Diffusion coefficient of an exclusion process with neighbour-dependent hopping

Each site of an infinite chain is empty (0) or holds a particle (1). Strings of adjacent sites change at these rates:
0100 ⇌ 0010: 4 both ways
0101 ⇌ 0011: 4 both ways
1100 ⇌ 1010: 10 both ways
1101 ⇌ 1011: 1 both ways
In equilibrium the sites are independent, and 0, 1 have probabilities 1/2, 1/2. Particles are conserved, so there is no gap: if nothing else is conserved, hydrodynamics predicts that a wave of small wave number k relaxes at the rate Dk². Bound the Green–Kubo coefficient D.

Bounds are rounded outwards (lower ones down, upper ones up). Percentages come from the printed bounds, and the one after “at least” is rounded down.

The density is 1/2, and the particle number's variance per site is χ = 1/4. By the Varadhan–Spohn formula, Dχ is the infimum of ΣPc(d + δG)². The sum is over the forward moves, of probability P, rate c and particle displacement d, and δG is the change in any weighted count G of local patterns. G = 0 gives Dχ ≤ (1/16)(4) + (1/16)(4) + (1/16)(10) + (1/16) = 19/16, so D ≤ 19/4.

Upper bounds. Let N count a pattern, with * for any site. Scaling one count optimally removes b²/A, where b = ΣPc·d·δG and A = ΣPc·δG². For G = N(11), the flux Pc splits by (d, δG) as (1, −1): 5/8, (1, 0): 5/16, (1, 1): 1/4. The best distinct gains from a pattern of up to 4 sites that contains no 0, alone or less its mirror image:
G | b | A | D ≤
N(11) | −3/8 | 7/8 | 4.108
N(1*1) | 3/8 | 47/32 | 4.368
N(111) | −3/16 | 15/32 | 4.450
N(1*11) | −9/64 | 15/32 | 4.582
N(11*1) | 9/64 | 3/8 | 4.540
N(1*11) − N(11*1) | −9/32 | 95/128 | 4.324
Together, N(11) and N(1*11) − N(11*1) have A = [[112,24], [24,95]]/128 and b = (−3/8, −9/32). The weights −A⁻¹b = (231/629, 180/629) remove b·A⁻¹b, and give D ≤ 3.878.

Lower bounds. Take other reversible rates a, of either sign, on the same moves, such that forward minus backward rates in a window equal h(window less its last site) − h(window less its first). Then ΣPa·δG = 0 for every G, and Cauchy–Schwarz gives Dχ ≥ (ΣPad)²/Σ(Pa²/c).
With each rule padded to 4 sites, take a = 8 for 0100→0010, 5 for 0101→0011, 5 for 1100→1010, 2 for 1101→1011. Then h = 8[*1*] − 3[*11] + 3[1*1] − 3[11*], where brackets test a pattern. So Dχ ≥ (5/4)²/(115/64), and D ≥ 80/23.
With each rule padded to 6 sites, take a = 6 for 001000→000100, 8 for 001001→000101, 8 for 101000→100100, 10 for 101001→100101, 6 for 001010→000110, 5 for 001011→000111, 8 for 101010→100110, 7 for 101011→100111, 6 for 011000→010100, 8 for 011001→010101, 5 for 111000→110100, 7 for 111001→110101, 3 for 011010→010110, 2 for 011011→010111, 2 for 111010→110110, 1 for 111011→110111. Then h = 6[**1**] + 2[**1*1] − 3[**111] − 2[*1**1] + 2[*1*1*] + 3[*1*11] − 3[*111*] − 2[1**1*] + 2[1*1**] + 3[11*1*] − 3[111**]. So Dχ ≥ (23/16)²/(1449/640), and D ≥ 230/63.

Optimizing over all patterns, or all such rates, within a window:
sites | independent choices of a | D ≥ | D ≤ | seconds
2 | – | – | 4.108 | <0.01
3 | – | – | 4.108 | <0.01
4 | 2 | 3.478 | 3.862 | <0.01
5 | – | – | 3.856 | 0.01
6 | 4 | 3.654 | 3.8482 | 0.07
7 | – | – | 3.8472 | 0.1
8 | 10 | 3.829 | 3.8465 | 0.7
10 | 32 | 3.8419 | – | 1

So 3.8419 ≤ D ≤ 3.8465, a width of 0.12% of the upper bound. The uncorrelated estimate G = 0 is too high by at least 23%. With the same rates at other densities (a on 8 sites, G on 7):
density | bound from G = 0 | D ≥ | D ≤
1/10 | 4.510 | 4.238 | 4.241
1/4 | 4.938 | 4.288 | 4.301
3/4 | 3.438 | 2.807 | 2.814
9/10 | 2.110 | 1.845 | 1.847